The saturation field of the spin-1 Heisenberg J₁–J₂ chain with single-ion anisotropy and biquadratic exchange

Each site n ∈ ℤ has a spin Sₙ of length 1 (ħ = 1), and

H = H₀ − h Sᶻ_total, with H₀ = Σₙ [Sₙ·Sₙ₊₁ + Sₙ·Sₙ₊₂ − 0.25 (Sᶻₙ)² + (Sₙ·Sₙ₊₁)²].

Bracket h_sat, the least h at which the polarized state is a ground state.

Upper bounds are rounded up, after adding a tiny safety margin.

The polarized state has ⟨H₀⟩ = 3 × 1 − 0.25 × 1 = 2.75 per site. A magnon (one spin lowered by a step) of momentum k costs h + T(k), with T(k) = −3.75 + 2 cos k + 2 cos 2k.

With u = cos k, h + T = h + 4u² + 2u − 5.75. This is h + 0.25 at k = 0 and h − 3.75 at k = π. Over all k, the largest root in h occurs at cos k = −1/4. Below it a magnon lowers the energy, so h_sat ≥ h₁ = 6, where h + T = 4(u + 0.25)².

From above, H is the sum of the translates of

K = (1/2) [S₁·S₂ + S₂·S₃ + (S₁·S₂)² + (S₂·S₃)²] + S₁·S₃ − (1/12) [(Sᶻ₁)² + (Sᶻ₂)² + (Sᶻ₃)²] − h[(1/3) (Sᶻ₁ + Sᶻ₂ + Sᶻ₃)],

whose polarized state lies below all its states with 1, 2, 3 and 4 magnons beyond h ≈ 7.25000, 5.679, 3.917 and 2.839 respectively (no larger number needs more than the highest of these), so h_sat ≤ 7.25001. Adding to K the best terms that cancel between translates gives 6.00001.

So 6 ≤ h_sat ≤ 6.00001, which is within 0.00001 of h₁. The upper bound comes from K with the best terms added, by a separate certificate that is not printed.

With coupling g on (Sₙ·Sₙ₊₁)², the cluster S₁…S₅ confirms each h₁ as h_sat to 0.00001:

g | h₁ | reached at
each of 0.25, 0.5, 1.5, 2 and 3 | 6 | cos k = −1/4